32 + 12 unequal charges on the sphere S⁵ with the Coulomb repulsion 1/r

44 classical particles lie on the unit sphere in ℝ⁶: 32 of kind A with charge q = 1 and 12 of kind B with charge q = 4. A pair at chord distance r has the energy qq′ times 1/r. Enclose the lowest total energy E₀.

Bounds are rounded outwards (lower ones down, upper ones up). Unless stated otherwise, gaps come from the printed bounds.

With t = x·y = 1 − r²/2, two unit charges have f(t) = 1/(2 − 2t)^(1/2). The zonal polynomials of S⁵ are P₁ = t, P₂ = (6t² − 1)/5, P₃ = (8t³ − 3t)/5, P₄ = (80t⁴ − 48t² + 3)/35, … By the addition theorem, Σ_ij z_i z_j P_k(t_ij) ≥ 0 for any weights z.

First take z = q. Then any h = Σ c_k P_k ≤ f with c₁, c₂, … ≥ 0 gives E₀ ≥ [6400c₀ − 224h(1)]/2, as Σq = 80 and Σq² = 224. That is the Delsarte–Yudin problem for M = 200/7 ≈ 28.571 equal particles. If their low multipoles vanished, a particle's partners would have Σ t^j = M⟨t^j⟩ − 1, with the uniform average ⟨t^j⟩, that is −1, 3.7619, −1, 0.7857, −1, … The best h of degree m touches f at the nodes t of their Gauss or Radau rule, with weights w, and proves 112 Σ w f. The table uses the unrounded t and w.
m | t (w) | f(t) | lower bound
1 | −0.036 (27.57) | 0.6946 | 2144
2 | −1 (3.5), 0.104 (24.07) | 0.5000, 0.7470 | 2209.8
3 | −0.492 (10.87), 0.260 (16.7) | 0.5789, 0.8221 | 2242.66
4 | −1 (0.17), −0.469 (11.06), 0.266 (16.34) | 0.5000, 0.5834, 0.8256 | 2243.36

A single h touches f at the same t for all pairs, whatever their charges. Instead give pairs of the kinds a and b their own h_ab = c_ab + Σ G_k[a, b] P_k ≤ f. If the matrices G_k are positive semidefinite, each multipole term T_k = ½ Σ_ij q_i q_j G_k[a_i, a_j] P_k(t_ij) is nonnegative, and E is a constant plus Σ_pairs qq′(f − h_ab) + Σ T_k. A certificate of degree 4, checked in interval arithmetic, is
h_AA = 0.76364 + 0.4718 P₁ + 0.3422 P₂ + 0.2291 P₃ + 0.095 P₄
h_AB = 0.75893 + 0.4411 P₁ + 0.2823 P₂ + 0.1428 P₃ + 0.0318 P₄
h_BB = 0.7523 + 0.4124 P₁ + 0.2329 P₂ + 0.0891 P₃ + 0.0107 P₄
The G_k pass an exact positivity test, with determinants 1.1×10⁻⁶, 5.1×10⁻⁶, 2.1×10⁻⁵, 5.3×10⁻⁶. The constant is qq′c_ab for each pair, less ½q² Σ_k G_k[a, a] for each particle:
E₀ ≥ 496 × 0.76364 + 1536 × 0.75893 + 1056 × 0.7523 − 16 × 1.1381 − 96 × 0.7451 = 2249.17152.

Semidefinite programs give the best certificates. The middle columns are the dual optimum's nearest shell with at least 0.05 partners, as t (partners), and are uncertified.
degree | A around A | A around B | B around B | lower bound | seconds
1 | 0.01 (31) | −0.029 (32) | −0.069 (11) | 2145 | 0.05
2 | 0.182 (27.58) | 0.116 (27.03) | 0.046 (10.02) | 2210.9 | 0.08
4 | 0.497 (11.72) | 0.292 (19.02) | 0.126 (7.93) | 2249.22 | 0.1
5 | 0.502 (13.43) | 0.314 (14.3) | 0.133 (9.19) | 2250.32 | 0.1
6 | 0.501 (13.96) | 0.319 (13.23) | 0.141 (9.3) | 2250.58 | 0.2
10 | 0.501 (13.96) | 0.319 (13.23) | 0.141 (9.3) | 2250.58 | 0.3
18 | 0.501 (13.96) | 0.319 (13.23) | 0.141 (9.3) | 2250.58 | 0.6

The best of 800 numerical descents has its nearest pairs in these ranges (up to four in a row).
pairs | t (partners) | energy of all such pairs
A around A | 0.66 to 0.34 (10.88), 0.22 to −0.03 (4.81), −0.1 to −0.32 (11.19), −0.42 to −0.45 (1.25) | 383.81
A around B | 0.4 to 0.24 (14.83), 0.18 (0.5), 0.03 to 0.02 (1), −0.17 to −0.39 (9.17) | 1120.16
B around B | 0.18 to 0.16 (5), 0.06 to 0.04 (3.33), −0.51 (0.17), −0.62 to −0.65 (2.5) | 747.81
So 2250.58 ≤ E₀ ≤ 2251.78. Relative to the correlation energy (the 144.7 saved over random positions), the gap is 5.8% with a single h of degree 4, and with matrices 74% at degree 1, 28% at 2, 1.8% at 4, 1.0% at 5, 0.83% at 6, 0.83% at 10 and 0.83% at 18.

From unrounded values, the last gap comes from f − h on AB pairs (20%), T₅ (14%), f − h on AA pairs (14%), T₄ (14%) and other terms, each no larger (38% in all). In the degree-18 certificate, the top eigenvectors of G₁, G₂, …, times the charges, weight a B 3.7, 3.15, 2.26, 1.04, −0.33, −1.66 times as much as an A, against the charge ratio 4.